A sum of squares for two coupled anharmonic coordinates

(a) A particle in two dimensions has H = −∇² + V with V = 4x⁴ − 2x³y + x²y²/2 + 4y⁴ + x²/2 (ħ²/2m = 1). E₀ is its lowest energy. Enclose E₀ between a sum of squares and a Gaussian.
(b) As in (a), with V = 4x⁴ − 2x³y + 4x²y² + 4y⁴ + x²/2.
(c) As in (a), with V = 4x⁴ − 2x³y + 9x²y² + 4y⁴ + x²/2.

Bounds are rounded outwards (lower ones down, upper ones up). Gaps and percentages come from the rounded numbers as printed.

(a) For any real vector field W, H = ΣAᵢ†Aᵢ + U with Aᵢ = ∂ᵢ + Wᵢ and U = V + div W − |W|². So E₀ ≥ min U.

W = (3x/2, 3y/2) has div W = 3 and |W|² = 9x²/4 + 9y²/4, so
  U = 4x⁴ − 2x³y + x²y²/2 + 4y⁴ − 7x²/4 − 9y²/4 + 3
    = 4(x² − xy/4 − 7/32)² + 4(y² − 9/32)² + (1/4)(xy − 7/8)² + 589/256
and E₀ ≥ 589/256 > 2.30.

W = (5x/3 − y/12, 5y/3 − x/12) has div W = 10/3 and |W|² = 401x²/144 − 5xy/9 + 401y²/144, so
  U = 4x⁴ − 2x³y + x²y²/2 + 4y⁴ − 329x²/144 + 5xy/9 − 401y²/144 + 10/3
    = 4(x² − xy/4 − 329/1152)² + 4(y² − 401/1152)² + (1/4)(xy − 1/32)² + 836797/331776
and E₀ ≥ 836797/331776 > 2.52.

Upper bound. Let ψ² be Gaussian with covariance C = [[α, κ], [κ, β]] and mean 0, so that its kinetic energy is tr C⁻¹/4. Here ⟨V⟩ = 12α² − 6ακ + αβ/2 + κ² + 12β² + α/2. With α = 1/5, β = 1/5 and κ = 0, E₀ ≤ (5/4 + 5/4) + (12/25 + 1/50 + 12/25 + 1/10) = 179/50 = 3.58.

So 2.52 ≤ E₀ ≤ 3.58, a gap of 30% of the zero-point energy. Numerically (uncertified) E₀ ≈ 3.494. On the same scale the lower bounds 2.30 and 2.52 miss it by 34% and 28%, and the upper by 2.5%.

(b) W = (5x/3, 5y/3) has div W = 10/3 and |W|² = 25x²/9 + 25y²/9, so
  U = 4x⁴ − 2x³y + 4x²y² + 4y⁴ − 41x²/18 − 25y²/9 + 10/3
    = 4(x² − xy/4 + 3y²/8 − 41/144)² + (55/16)(6xy/55 + y² − 65/198)² + (39/55)(xy − 80/351)² + y²/3 + 8219/3159
and E₀ ≥ 8219/3159 > 2.60.

W = (2x − y/12, 5y/3 − x/12) has div W = 11/3 and |W|² = 577x²/144 − 11xy/18 + 401y²/144, so
  U = 4x⁴ − 2x³y + 4x²y² + 4y⁴ − 505x²/144 + 11xy/18 − 401y²/144 + 11/3
    = 4(x² − xy/4 + 3y²/8 − 505/1152)² + (55/16)(6xy/55 + y² − 1693/7920)² + (39/55)(xy − 139/1872)² + 184453/67392
and E₀ ≥ 184453/67392 > 2.73.

Upper bound. Here ⟨V⟩ = 12α² − 6ακ + 4αβ + 8κ² + 12β² + α/2. With α = 1/5, β = 1/5 and κ = 0, E₀ ≤ (5/4 + 5/4) + (12/25 + 4/25 + 12/25 + 1/10) = 93/25 = 3.72.

So 2.73 ≤ E₀ ≤ 3.72, a gap of 27% of the zero-point energy. Numerically (uncertified) E₀ ≈ 3.657. On the same scale the lower bounds 2.60 and 2.73 miss it by 29% and 25%, and the upper by 1.7%.

(c) W = (2x, 2y) has div W = 4 and |W|² = 4x² + 4y², so
  U = 4x⁴ − 2x³y + 9x²y² + 4y⁴ − 7x²/2 − 4y² + 4
    = 4(x² − xy/4 + 7y²/8 − 7/16)² + (15/16)(14xy/15 + y² − 1/2)² + 14x²y²/15 + 3
and E₀ ≥ 3.

Upper bound. Here ⟨V⟩ = 12α² − 6ακ + 9αβ + 18κ² + 12β² + α/2. With α = 1/5, β = 1/5 and κ = 0, E₀ ≤ (5/4 + 5/4) + (12/25 + 9/25 + 12/25 + 1/10) = 98/25 = 3.92.

So 3.00 ≤ E₀ ≤ 3.92, a gap of 24% of the zero-point energy. Numerically (uncertified) E₀ ≈ 3.856. On the same scale the lower bound misses it by 22%, and the upper by 1.7%.